He₄⁶⁺ as a rhombus: a lower bound from the local energy of a Jastrow function, built term by term from a shortlist

Two electrons move around these fixed nuclei, with positions (x, y, z) in bohr:
  1: charge 2 at (0.696, 0, 0)
  2: charge 2 at (−0.696, 0, 0)
  3: charge 2 at (0, 0.4, 0)
  4: charge 2 at (0, −0.4, 0)
E is the ground-state energy. In atomic units, without the constant repulsion between the nuclei, H = −∇²/2 + V, where ∇ acts on the coordinates of both electrons, u is the distance between them, and V is 1/u plus the sum over electrons and nuclei of −(charge)/(distance). Write Δ for ∇².
A variational calculation with many Gaussians gives −19.064, a little above E (computed). The task is to prove a lower bound without a basis set.

Terms that are alike share a coefficient, and are written as sums:
  Σ is over all the nuclei
  Σ_A is over nuclei 1 and 2
  Σ_B is over nuclei 3 and 4
  Σ_K is over the pairs (1, 3), (1, 4), (2, 3) and (2, 4), 0.80 apart
  Σ_L is over the pair (3, 4), 0.80 apart
Inside a sum, a is an electron's distance from the first nucleus and b from the second. So |∇a| = 1 and Δa = 2/a, and c = ∇a·∇b is the cosine of the angle between the directions to the two nuclei. Also r² = x² + y² + z². A term for one electron stands for its sum over both.
Terms for both electrons depend on u and, inside a sum, on the electrons' distances a₁ and a₂ from the nucleus, on Hylleraas's coordinates s = a₁ + a₂ and t = a₁ − a₂, and on the scalar product h of their positions measured from it. In those terms p = a₁a₂, and c is instead h/p, the cosine of the angle between the electrons. Then
  |∇s|² = 2, |∇t|² = 2, |∇u|² = 2, |∇h|² = (s² + t²)/2, ∇s·∇t = 0, ∇s·∇u = s(1 − c)/u, ∇s·∇h = sc, ∇t·∇u = t(1 + c)/u, ∇t·∇h = −tc, ∇u·∇h = −u, Δs = 2s/p, Δt = −2t/p, Δu = 4/u, Δh = 0.
They may also use v = z/√(0.3 + r²), with a subscript for the electron.

The local energy of φ = exp(−S) is
  W = Hφ/φ = V + ΔS/2 − |∇S|²/2.
For any state ψ, integration by parts gives ⟨ψ|H − W|ψ⟩ = ∫|∇ψ − ψ∇φ/φ|²/2 ≥ 0, so E ≥ inf W (Barta's inequality). Here S must be finite inside the region. It may have cusps, but no kink across a surface, which would add a delta function to W. W is concave in the coefficients of S, so optimizing them is a convex problem with one constraint for each configuration, and only a few constraints are active. Adding a multiple of f to S changes W at the rate Δf/2 − ∇S·∇f. It can raise the best bound by at most its coefficient times the sum of these rates, weighted by the active constraints' Lagrange multipliers. Limits are for ε → 0⁺. Where W diverges, the constraint is that its leading coefficient is not negative, and the rates are those of that coefficient. The rates use the printed coefficients. Multipliers and optimized values are only computed. The multipliers add up to 1, apart from those where W diverges, and negligible ones are left out. “Proved” means that W ≥ the bound was verified for all configurations by interval arithmetic on boxes, with 1/r as a coordinate far away, and with each pole bounded through its coefficient. In six dimensions that is costly, so only the last S is proved. To keep it affordable, the optimization holds the coefficient of each pole at a nucleus above 0.024, and that of 1/u above 0.15. The proved bound is rounded down, and the gaps and the final percentage come from the printed energies.

Start with S = α Σ_A(a) + β Σ_B(a), a product of orbitals on all the nuclei. W's poles at the nuclei must not be negative, so α ≥ 2 and β ≥ 2. But far away all the ∇a are parallel, so |∇S|² tends to at least 128, and the best bound is only −64. S needs each cusp only near its own nucleus.

The first new term comes from a scan of logarithms and reciprocals of sums over the nuclei, with constants sized from the charges and the variational calculation. Every candidate in turn is added, with all the coefficients roughly optimized, and one is picked by how much of the gap to the computed E it closes, with a penalty for its length. The other candidates shown are sampled afterwards, favouring those that gain, but leaving out any that beat it or nearly tie.

Round 1. About 40 candidates are tried for a term γf, including these:
  f = ln(0.7 Σ_A(exp(−4a)) + Σ_B(exp(−4a))).
  f = ln(Σ(1/(2 + a)²)), for which, with m for the sum, ∇m = Σ((−2/(2 + a)³)∇a), Δm = Σ(6/(2 + a)⁴ − 4/(a(2 + a)³)) and Δf = Δm/m − |∇m|²/m².
  f = ln(0.7 Σ_A(exp(−2a)) + Σ_B(exp(−2a))).
With all the coefficients optimized again:
  f | best γ | bound
  ln(0.7 Σ_A(exp(−4a)) + Σ_B(exp(−4a))) | −0.46 | −21.0
  ln(Σ(1/(2 + a)²)) | −6.9 | −21.5
  ln(0.7 Σ_A(exp(−2a)) + Σ_B(exp(−2a))) | −1.4 | −20.0
Keep ln(0.7 Σ_A(exp(−2a)) + Σ_B(exp(−2a))), so that S = α Σ_A(a) + β Σ_B(a) + γ ln(0.7 Σ_A(exp(−2a)) + Σ_B(exp(−2a))).
Refined further, the optimum has γ ≈ −1.45, β ≈ 0.0843 and α ≈ 0.332, and before rounding gives inf W ≈ −20.04 (computed), which leaves a gap of 0.98 to the computed E.
At the optimum, the active constraints are:
  (1) electron 1 at (0.92, 0, −0.01), 0.22 from nucleus 1; electron 2 at (−0.14, 0, 0.05), 0.43 from nuclei 3 and 4; u ≈ 1.1: multiplier 0.46
  (2) electron 1 at (−0.02, 0, 0.42), 0.58 from nuclei 3 and 4; electron 2 at (0.02, 0, −0.42), 0.58 from nuclei 3 and 4; u ≈ 0.84: multiplier 0.45
  (3) electron 1 at (0, −0.55, 0), 0.15 from nucleus 4; electron 2 at (0, 0.55, 0), 0.15 from nucleus 3; u ≈ 1.1: multiplier 0.09

Later terms often gain nothing until others are there, so a larger search, which is not shown, first makes a shortlist. From about 250 simple terms, sized in the same way, it adds many to S, picking each to reduce the mean square of W's shortfall below a goal near the computed E. It then drops the least useful of them until 10 are left, and repeats the adding and dropping twice more.
The later rounds go back to the S of round 1, and only decide in what order to add these terms, and when to stop. Each optimizes roughly with every unused one, then fully with the three that look best, and keeps the best of those. Their pairs are tried too, and the best pair is kept instead if it does clearly better and none of the three gains much alone. Only then are the pairs shown, without near-ties. A few other terms are drawn at random for comparison. They are never kept, and are left out if they nearly tie with the best of the three, or beat it.

Round 2. The shortlist has 10 candidates for a term δf, and these look best:
  f = Σ_A(u/(2 + s)), Δf = Σ_A(4/(u(2 + s)) − 2s(1 − c)/(u(2 + s)²) − 2su/(p(2 + s)²) + 4u/(2 + s)³).
  f = Σ_A(u/(0.5 + s)), Δf = Σ_A(4/(u(0.5 + s)) − 2s(1 − c)/(u(0.5 + s)²) − 2su/(p(0.5 + s)²) + 4u/(0.5 + s)³).
  f = Σ_A(u²/(0.5 + s)²), Δf = Σ_A(12/(0.5 + s)² − 8s(1 − c)/(0.5 + s)³ − 4su²/(p(0.5 + s)³) + 12u²/(0.5 + s)⁴).
Others, for comparison:
  f = Σ(ln(0.5 + s)), Δf = Σ(2s/(p(0.5 + s)) − 2/(0.5 + s)²).
  f = ln(Σ(1/(0.2 + a))), for which, with m for the sum, ∇m = Σ((−1/(0.2 + a)²)∇a), Δm = Σ(2/(0.2 + a)³ − 2/(a(0.2 + a)²)) and Δf = Δm/m − |∇m|²/m².
  f = Σ(t²/((0.5 + s)²(0.5 + u))).
With all the coefficients optimized again:
  f | rates at (1), (2), (3) | weighted sum | best δ | bound
  Σ_A(u/(2 + s)) | −1.5, −1.4, −2.3 | −1.5 | −0.30 | −19.74
  Σ_A(u/(0.5 + s)) | −3.0, −2.3, −3.5 | −2.7 | −0.17 | −19.73
  Σ_A(u²/(0.5 + s)²) | −3.3, −1.2, −2.9 | −2.3 | −0.12 | −19.85
  Σ(ln(0.5 + s)) | −0.61, −1.2, −1.2 | −0.93 | −0.015 | −20.03
  ln(Σ(1/(0.2 + a))) | 1.1, 2.1, −2.9 | 1.2 | 0.0093 | −20.03
  Σ(t²/((0.5 + s)²(0.5 + u))) | −0.45, 1.7, −1.0 | 0.47 | no gain (meaning under about 1% of what is left to gain)
Keep Σ_A(u/(0.5 + s)), so that S = α Σ_A(a) + β Σ_B(a) + γ ln(0.7 Σ_A(exp(−2a)) + Σ_B(exp(−2a))) + δ Σ_A(u/(0.5 + s)).
Refined further, the optimum has δ ≈ −0.172, γ ≈ −1.4, β ≈ 0.149 and α ≈ 0.333, and before rounding gives inf W ≈ −19.73 (computed), which leaves a gap of 0.67.
At the optimum, the active constraints are:
  (1) electron 1 at (0.78, 0, 0.27), 0.28 from nucleus 1; electron 2 at (−0.16, 0, 0.31), 0.53 from nuclei 3 and 4; u ≈ 0.94: multiplier 0.61
  (2) electron 1 at (0, 0.38, 0.25), 0.25 from nucleus 3; electron 2 at (0, −0.34, 0.26), 0.27 from nucleus 4; u ≈ 0.72: multiplier 0.33
  (3) electron 1 at (0.04, 0.52, 0), 0.13 from nucleus 3; electron 2 at (0.87, 0.18, 0), 0.25 from nucleus 1; u ≈ 0.90: multiplier 0.04
  (4) electron 1 at (0, 0.46, 0.2), 0.21 from nucleus 3; electron 2 at (0, −0.28, 0.28), 0.30 from nucleus 4; u ≈ 0.74: multiplier 0.02

Round 3. The shortlist has nine candidates for a term ηf, and these look best:
  f = Σ_L(ln(0.5 + (a − b)²)), Δf = Σ_L(4(a − b)/(a(0.5 + (a − b)²)) − 4(a − b)/(b(0.5 + (a − b)²)) + 4(1 − c)/(0.5 + (a − b)²) + 8(a − b)²(c − 1)/(0.5 + (a − b)²)²).
  f = z²/(0.5 + r²), Δf = 2/(0.5 + r²) − 14z²/(0.5 + r²)² + 8r²z²/(0.5 + r²)³.
  f = ln(Σ(1/(1 + a²))), for which, with m for the sum, ∇m = Σ((−2a/(1 + a²)²)∇a), Δm = Σ(8a²/(1 + a²)³ − 6/(1 + a²)²) and Δf = Δm/m − |∇m|²/m².
Others, for comparison:
  f = Σ_A(1/(0.5 + s)), Δf = Σ_A(4/(0.5 + s)³ − 2s/(p(0.5 + s)²)).
  f = Σ(t²u/(1 + s)²), Δf = Σ(4t²(2 + c)/(u(1 + s)²) + 4u/(1 + s)² − 4t²u/(p(1 + s)²) + 4st²(c − 1)/(u(1 + s)³) − 4st²u/(p(1 + s)³) + 12t²u/(1 + s)⁴).
  f = Σ_B(t²/(0.5 + s + u)²), Δf = Σ_B(4/(0.5 + s + u)² − 4t²/(p(0.5 + s + u)²) − 8t²(2 + c)/(u(0.5 + s + u)³) − 4st²/(p(0.5 + s + u)³) + 12st²(1 − c)/(u(0.5 + s + u)⁴) + 24t²/(0.5 + s + u)⁴).
With all the coefficients optimized again:
  f | rates at (1), (2), (3), (4) | weighted sum | best η | bound
  Σ_L(ln(0.5 + (a − b)²)) | 6.1, −4.3, −9.0, −4.7 | 1.8 | 0.011 | −19.72
  z²/(0.5 + r²) | −1.8, −1.7, 2.1, −1.3 | −1.6 | −0.033 | −19.71
  ln(Σ(1/(1 + a²))) | −0.033, −0.80, 0.81, −0.68 | −0.27 | −0.22 | −19.70
  Σ_A(1/(0.5 + s)) | 0.39, 0.30, 0.78, 0.38 | 0.38 | no gain
  Σ(t²u/(1 + s)²) | 0.73, 0.98, −0.93, 0.74 | 0.75 | no gain
  Σ_B(t²/(0.5 + s + u)²) | 0.15, −0.34, −1.2, −0.33 | −0.075 | no gain
Some pairs, as ηf + ζg:
  f | g | best η, ζ | bound
  ln(Σ(1/(1 + a²))) | Σ_L(ln(0.5 + (a − b)²)) | −0.23, 0.0052 | −19.68
  ln(Σ(1/(1 + a²))) | z²/(0.5 + r²) | −0.31, −0.046 | −19.62
  z²/(0.5 + r²) | Σ_L(ln(0.5 + (a − b)²)) | −0.050, 0.022 | −19.67
Keep ln(Σ(1/(1 + a²))) and z²/(0.5 + r²), so that S = α Σ_A(a) + β Σ_B(a) + γ ln(0.7 Σ_A(exp(−2a)) + Σ_B(exp(−2a))) + δ Σ_A(u/(0.5 + s)) + η ln(Σ(1/(1 + a²))) + ζz²/(0.5 + r²).
Refined further, the optimum has ζ ≈ −0.0458, η ≈ −0.307, δ ≈ −0.185, γ ≈ −1.44, β ≈ 0.0849 and α ≈ 0.26, and before rounding gives inf W ≈ −19.62 (computed), which leaves a gap of 0.56.
At the optimum, the active constraints are:
  (1) electron 1 at (0.7, 0, 0.46), 0.46 from nucleus 1; electron 2 at (−0.15, 0, 0.22), 0.48 from nuclei 3 and 4; u ≈ 0.88: multiplier 0.63
  (2) electron 1 at (0, −0.09, 0), 0.31 from nucleus 4; electron 2 at (0, 0.78, 0), 0.38 from nucleus 3; u ≈ 0.87: multiplier 0.25
  (3) electron 1 at (0.05, 0.52, 0), 0.13 from nucleus 3; electron 2 at (0.92, 0.32, 0), 0.39 from nucleus 1; u ≈ 0.89: multiplier 0.12
  (4) electron 1 at (0.696 + ε, 0, 0), on nucleus 1; electron 2 at (0.8/ε, 0.6/ε, 0.1/ε), far away: εW → α − 1.22γ − 2 (to three digits), multiplier 0.8

Round 4. The shortlist has seven candidates for a term κf, and these look best:
  f = Σ(t²/(0.5 + u)²), Δf = Σ(4/(0.5 + u)² − 4t²/(p(0.5 + u)²) − 8t²(2 + c)/(u(0.5 + u)³) + 12t²/(0.5 + u)⁴).
  f = Σ_L(ln(0.5 + (a − b)²)).
  f = Σ_K(b/(0.5 + a)), Δf = Σ_K(2/(b(0.5 + a)) − 2b/(a(0.5 + a)²) − 2c/(0.5 + a)² + 2b/(0.5 + a)³).
Others, for comparison:
  f = Σ_A(u²/(0.5 + s + u)²), Δf = Σ_A(12/(0.5 + s + u)² − 8s(1 − c)/(0.5 + s + u)³ − 24u/(0.5 + s + u)³ − 4su²/(p(0.5 + s + u)³) + 12su(1 − c)/(0.5 + s + u)⁴ + 24u²/(0.5 + s + u)⁴).
  f = Σ_A(1/(0.05 + a²)), Δf = Σ_A(8a²/(0.05 + a²)³ − 6/(0.05 + a²)²).
With all the coefficients optimized again:
  f | rates at (1), (2), (3), (4) | weighted sum | best κ | bound
  Σ(t²/(0.5 + u)²) | −2.7, −3.7, −2.9, 0 | −3.0 | −0.039 | −19.57
  Σ_L(ln(0.5 + (a − b)²)) | 7.0, 3.7, −9.4, 0 | 4.2 | 0.025 | −19.58
  Σ_K(b/(0.5 + a)) | 1.6, 5.5, 1.2, −6.4 | −2.6 | −0.020 | −19.59
  Σ_A(u²/(0.5 + s + u)²) | 0.076, −0.16, 0.23, 0 | 0.035 | no gain
  Σ_A(1/(0.05 + a²)) | 49, 13, 76, 0 | 43 | 0.00080 | −19.59
Some pairs, as κf + νg:
  f | g | best κ, ν | bound
  Σ(t²/(0.5 + u)²) | Σ_K(b/(0.5 + a)) | −0.035, −0.014 | −19.53
  Σ(t²/(0.5 + u)²) | Σ_L(ln(0.5 + (a − b)²)) | −0.038, 0.020 | −19.55
Keep Σ(t²/(0.5 + u)²) and Σ_K(b/(0.5 + a)), so that S = α Σ_A(a) + β Σ_B(a) + γ ln(0.7 Σ_A(exp(−2a)) + Σ_B(exp(−2a))) + δ Σ_A(u/(0.5 + s)) + η ln(Σ(1/(1 + a²))) + ζz²/(0.5 + r²) + κ Σ(t²/(0.5 + u)²) + ν Σ_K(b/(0.5 + a)).
Refined further, the optimum has ν ≈ −0.0145, κ ≈ −0.035, ζ ≈ −0.0788, η ≈ −0.484, δ ≈ −0.167, γ ≈ −1.44, β ≈ 0.103 and α ≈ 0.169, and before rounding gives inf W ≈ −19.53 (computed), which leaves a gap of 0.47.
At the optimum, the active constraints with the largest multipliers, apart from those where W diverges, are:
  (1) electron 1 at (0.57, 0, 0.44), 0.46 from nucleus 1; electron 2 at (−0.57, 0, 0.44), 0.46 from nucleus 2; u ≈ 1.1: multiplier 0.38
  (2) electron 1 at (−0.27, 0, 0.16), 0.46 from nucleus 2; electron 2 at (0.26, 0, −0.15), 0.46 from nucleus 1; u ≈ 0.61: multiplier 0.3
  (3) electron 1 at (0.01, 0.69, 0), 0.29 from nucleus 3; electron 2 at (0.89, 0.25, 0), 0.32 from nucleus 1; u ≈ 0.98: multiplier 0.17
  (4) electron 1 at (0.15, −0.04, 0), 0.39 from nucleus 4; electron 2 at (−0.67, 0.68, 0), 0.68 from nucleus 2; u ≈ 1.1: multiplier 0.11

Round 5. The shortlist has five candidates for a term τf, and these look best:
  f = Σ_L(ln(0.5 + (a − b)²)).
  f = Σ_A(u²/(0.5 + s)²).
  f = Σ_A(u/(2 + s)).
Others, for comparison:
  f = Σ_L(ab/(0.1 + a + b)), Δf = Σ_L(2a/(b(0.1 + a + b)) + 2b/(a(0.1 + a + b)) + 2c/(0.1 + a + b) − 2a(2 + c)/(0.1 + a + b)² − 2b(2 + c)/(0.1 + a + b)² + 4ab(1 + c)/(0.1 + a + b)³).
  f = Σ_A(t²/(1 + s + u)), Δf = Σ_A(4/(1 + s + u) − 4t²/(p(1 + s + u)) − 4t²(2 + c)/(u(1 + s + u)²) − 2st²/(p(1 + s + u)²) + 4st²(1 − c)/(u(1 + s + u)³) + 8t²/(1 + s + u)³).
With all the coefficients optimized again:
  f | best τ | bound
  Σ_L(ln(0.5 + (a − b)²)) | 0.014 | −19.50
  Σ_A(u²/(0.5 + s)²) | 0.026 | −19.51
  Σ_A(u/(2 + s)) | −0.59 | −19.49
  Σ_L(ab/(0.1 + a + b)) | no gain
  Σ_A(t²/(1 + s + u)) | −0.13 | −19.51
Some pairs, as τf + ξg:
  f | g | best τ, ξ | bound
  Σ_L(ln(0.5 + (a − b)²)) | Σ_A(u²/(0.5 + s)²) | 0.016, 0.043 | −19.48
  Σ_A(u/(2 + s)) | Σ_A(u²/(0.5 + s)²) | −0.35, 0.10 | −19.44
  Σ_A(u/(2 + s)) | Σ_L(ln(0.5 + (a − b)²)) | −0.60, 0.019 | −19.46
Keep Σ_A(u/(2 + s)) and Σ_A(u²/(0.5 + s)²), so that S = α Σ_A(a) + β Σ_B(a) + γ ln(0.7 Σ_A(exp(−2a)) + Σ_B(exp(−2a))) + δ Σ_A(u/(0.5 + s)) + η ln(Σ(1/(1 + a²))) + ζz²/(0.5 + r²) + κ Σ(t²/(0.5 + u)²) + ν Σ_K(b/(0.5 + a)) + τ Σ_A(u/(2 + s)) + ξ Σ_A(u²/(0.5 + s)²).
Refined further, the optimum has ξ ≈ 0.103, τ ≈ −0.351, ν ≈ −0.0164, κ ≈ −0.0382, ζ ≈ −0.0852, η ≈ −0.574, δ ≈ −0.0754, γ ≈ −1.45, β ≈ 0.0949 and α ≈ 0.147, and before rounding gives inf W ≈ −19.44 (computed), which leaves a gap of 0.38.
At the optimum, the active constraints with the largest multipliers, apart from those where W diverges, are:
  (1) electron 1 at (0.55, 0, 0.56), 0.58 from nucleus 1; electron 2 at (−0.55, 0, 0.56), 0.58 from nucleus 2; u ≈ 1.1: multiplier 0.375
  (2) electron 1 at (0.89, 0, 0), 0.19 from nucleus 1; electron 2 at (−0.18, 0, 0), 0.44 from nuclei 3 and 4; u ≈ 1.1: multiplier 0.28
  (3) electron 1 at (−0.23, 0, 0.1), 0.47 from nuclei 3 and 4; electron 2 at (0.23, 0, −0.1), 0.47 from nuclei 3 and 4; u ≈ 0.50: multiplier 0.17
  (4) electron 1 at (0, −0.13, 0.13), 0.30 from nucleus 4; electron 2 at (0, 0.13, −0.13), 0.30 from nucleus 3; u ≈ 0.37: multiplier 0.1

Round 6. The shortlist has three candidates for a term θf:
  f = (v₁ − v₂)²/(0.5 + u).
  f = Σ_B(u²/(0.5 + s)²), Δf = Σ_B(12/(0.5 + s)² − 8s(1 − c)/(0.5 + s)³ − 4su²/(p(0.5 + s)³) + 12u²/(0.5 + s)⁴).
  f = Σ_L(ln(0.5 + (a − b)²)).
Another, for comparison:
  f = z²/(0.05 + r²), Δf = 2/(0.05 + r²) − 14z²/(0.05 + r²)² + 8r²z²/(0.05 + r²)³.
With all the coefficients optimized again:
  f | best θ | bound
  (v₁ − v₂)²/(0.5 + u) | 0.013 | −19.44
  Σ_B(u²/(0.5 + s)²) | 0.063 | −19.41
  Σ_L(ln(0.5 + (a − b)²)) | 0.026 | −19.38
  z²/(0.05 + r²) | 0.0016 | −19.44
Keep Σ_L(ln(0.5 + (a − b)²)), so that S = α Σ_A(a) + β Σ_B(a) + γ ln(0.7 Σ_A(exp(−2a)) + Σ_B(exp(−2a))) + δ Σ_A(u/(0.5 + s)) + η ln(Σ(1/(1 + a²))) + ζz²/(0.5 + r²) + κ Σ(t²/(0.5 + u)²) + ν Σ_K(b/(0.5 + a)) + τ Σ_A(u/(2 + s)) + ξ Σ_A(u²/(0.5 + s)²) + θ Σ_L(ln(0.5 + (a − b)²)).
Refined further, the optimum has θ ≈ 0.0261, ξ ≈ 0.142, τ ≈ −0.596, ν ≈ −0.0357, κ ≈ −0.0324, ζ ≈ −0.078, η ≈ −0.632, δ ≈ 0.0368, γ ≈ −1.46, β ≈ 0.142 and α ≈ 0.0627, and before rounding gives inf W ≈ −19.38 (computed), which leaves a gap of 0.32.
At the optimum, the active constraints with the largest multipliers, apart from those where W diverges, are:
  (1) electron 1 at (0.089, 0.267, 0.23), 0.28 from nucleus 3; electron 2 at (0.09, −0.268, 0.231), 0.28 from nucleus 4; u ≈ 0.54: multiplier 0.25
  (2) electron 1 at (0.42, 0.68, 0), 0.50 from nucleus 3; electron 2 at (0.42, −0.68, 0), 0.50 from nucleus 4; u ≈ 1.4: multiplier 0.21
  (3) electron 1 at (0, 0.45, 0.5), 0.50 from nucleus 3; electron 2 at (0, −0.45, 0.5), 0.50 from nucleus 4; u ≈ 0.90: multiplier 0.21
  (4) electron 1 at (0.35, 0, 0), 0.35 from nucleus 1; electron 2 at (−0.35, 0, 0), 0.35 from nucleus 2; u ≈ 0.70: multiplier 0.16

Round 7. The shortlist has two candidates for a term ωf:
  f = Σ_B(u²/(0.5 + s)²).
  f = (v₁ − v₂)²/(0.5 + u).
Others, for comparison:
  f = Σ_L((a − b)²), Δf = Σ_L(12 − 4a/b − 4b/a − 4c).
  f = x²y²/(0.2 + r²)³, Δf = 2x²/(0.2 + r²)³ + 2y²/(0.2 + r²)³ − 66x²y²/(0.2 + r²)⁴ + 48r²x²y²/(0.2 + r²)⁵.
  f = Σ(t²/(0.5 + s)²), Δf = Σ(4/(0.5 + s)² − 4t²/(p(0.5 + s)²) − 4st²/(p(0.5 + s)³) + 12t²/(0.5 + s)⁴).
  f = Σ_A(t²u/(0.5 + s)²), Δf = Σ_A(4t²(2 + c)/(u(0.5 + s)²) + 4u/(0.5 + s)² − 4t²u/(p(0.5 + s)²) + 4st²(c − 1)/(u(0.5 + s)³) − 4st²u/(p(0.5 + s)³) + 12t²u/(0.5 + s)⁴).
With all the coefficients optimized again:
  f | best ω | bound
  Σ_B(u²/(0.5 + s)²) | 0.059 | −19.345
  (v₁ − v₂)²/(0.5 + u) | 0.021 | −19.344
  Σ_L((a − b)²) | no gain
  x²y²/(0.2 + r²)³ | 0.0053 | −19.376
  Σ(t²/(0.5 + s)²) | 0.028 | −19.369
  Σ_A(t²u/(0.5 + s)²) | no gain
Keep (v₁ − v₂)²/(0.5 + u), so that S = α Σ_A(a) + β Σ_B(a) + γ ln(0.7 Σ_A(exp(−2a)) + Σ_B(exp(−2a))) + δ Σ_A(u/(0.5 + s)) + η ln(Σ(1/(1 + a²))) + ζz²/(0.5 + r²) + κ Σ(t²/(0.5 + u)²) + ν Σ_K(b/(0.5 + a)) + τ Σ_A(u/(2 + s)) + ξ Σ_A(u²/(0.5 + s)²) + θ Σ_L(ln(0.5 + (a − b)²)) + ω(v₁ − v₂)²/(0.5 + u).
Refined further, the optimum has ω ≈ 0.0211, θ ≈ 0.0316, ξ ≈ 0.161, τ ≈ −0.548, ν ≈ −0.0364, κ ≈ −0.0246, ζ ≈ −0.0724, η ≈ −0.635, δ ≈ −0.016, γ ≈ −1.46, β ≈ 0.149 and α ≈ 0.0464, and before rounding gives inf W ≈ −19.344 (computed), which leaves a gap of 0.28.
At the optimum, the active constraints with the largest multipliers, apart from those where W diverges, are:
  (1) electron 1 at (0.2, −0.29, 0.2), 0.30 from nucleus 4; electron 2 at (0.6, 0.73, −0.16), 0.70 from nucleus 3; u ≈ 1.2: multiplier 0.22
  (2) electron 1 at (0, 0.42, 0.51), 0.51 from nucleus 3; electron 2 at (0, −0.42, 0.51), 0.51 from nucleus 4; u ≈ 0.84: multiplier 0.19
  (3) electron 1 at (0.13, 0.2, 0.18), 0.30 from nucleus 3; electron 2 at (0.13, −0.2, −0.18), 0.30 from nucleus 4; u ≈ 0.54: multiplier 0.16
  (4) electron 1 at (0.09, 0.58, 0), 0.20 from nucleus 3; electron 2 at (0.87, 0.63, 0), 0.65 from nucleus 1; u ≈ 0.78: multiplier 0.14

Round 8. The shortlist has one candidate for a term σf:
  f = Σ_B(u²/(0.5 + s)²).
Others, for comparison:
  f = z²/(0.2 + r²)², Δf = 2/(0.2 + r²)² − 28z²/(0.2 + r²)³ + 24r²z²/(0.2 + r²)⁴.
  f = x²y²/(0.5 + r²)³, Δf = 2x²/(0.5 + r²)³ + 2y²/(0.5 + r²)³ − 66x²y²/(0.5 + r²)⁴ + 48r²x²y²/(0.5 + r²)⁵.
With all the coefficients optimized again:
  f | best σ | bound
  Σ_B(u²/(0.5 + s)²) | 0.052 | −19.312
  z²/(0.2 + r²)² | no gain
  x²y²/(0.5 + r²)³ | 0.041 | −19.339
Keep Σ_B(u²/(0.5 + s)²), so that S = α Σ_A(a) + β Σ_B(a) + γ ln(0.7 Σ_A(exp(−2a)) + Σ_B(exp(−2a))) + δ Σ_A(u/(0.5 + s)) + η ln(Σ(1/(1 + a²))) + ζz²/(0.5 + r²) + κ Σ(t²/(0.5 + u)²) + ν Σ_K(b/(0.5 + a)) + τ Σ_A(u/(2 + s)) + ξ Σ_A(u²/(0.5 + s)²) + θ Σ_L(ln(0.5 + (a − b)²)) + ω(v₁ − v₂)²/(0.5 + u) + σ Σ_B(u²/(0.5 + s)²).
Refined further, the optimum has σ ≈ 0.0533, ω ≈ 0.0175, θ ≈ 0.0342, ξ ≈ 0.159, τ ≈ −0.752, ν ≈ −0.0261, κ ≈ −0.0278, ζ ≈ −0.0766, η ≈ −0.639, δ ≈ 0.0471, γ ≈ −1.49, β ≈ 0.114 and α ≈ 0.0558, and before rounding gives inf W ≈ −19.312 (computed), which leaves a gap of 0.25.

With the coefficients rounded one at a time, optimizing the rest again, and with room left for the interval arithmetic,
  S = 0.06 Σ_A(a) + 0.122 Σ_B(a) − 1.482 ln(0.7 Σ_A(exp(−2a)) + Σ_B(exp(−2a))) + 0.054 Σ_A(u/(0.5 + s)) − 0.64 ln(Σ(1/(1 + a²))) − 0.076z²/(0.5 + r²) − 0.028 Σ(t²/(0.5 + u)²) − 0.03 Σ_K(b/(0.5 + a)) − 0.77 Σ_A(u/(2 + s)) + 0.17 Σ_A(u²/(0.5 + s)²) + 0.03 Σ_L(ln(0.5 + (a − b)²)) + 0.018(v₁ − v₂)²/(0.5 + u) + 0.05 Σ_B(u²/(0.5 + s)²)
is proved to give E ≥ −19.34. Without the electrons' repulsion the energy would be −20.58 (computed), so the bound recovers about 82% of what the repulsion adds.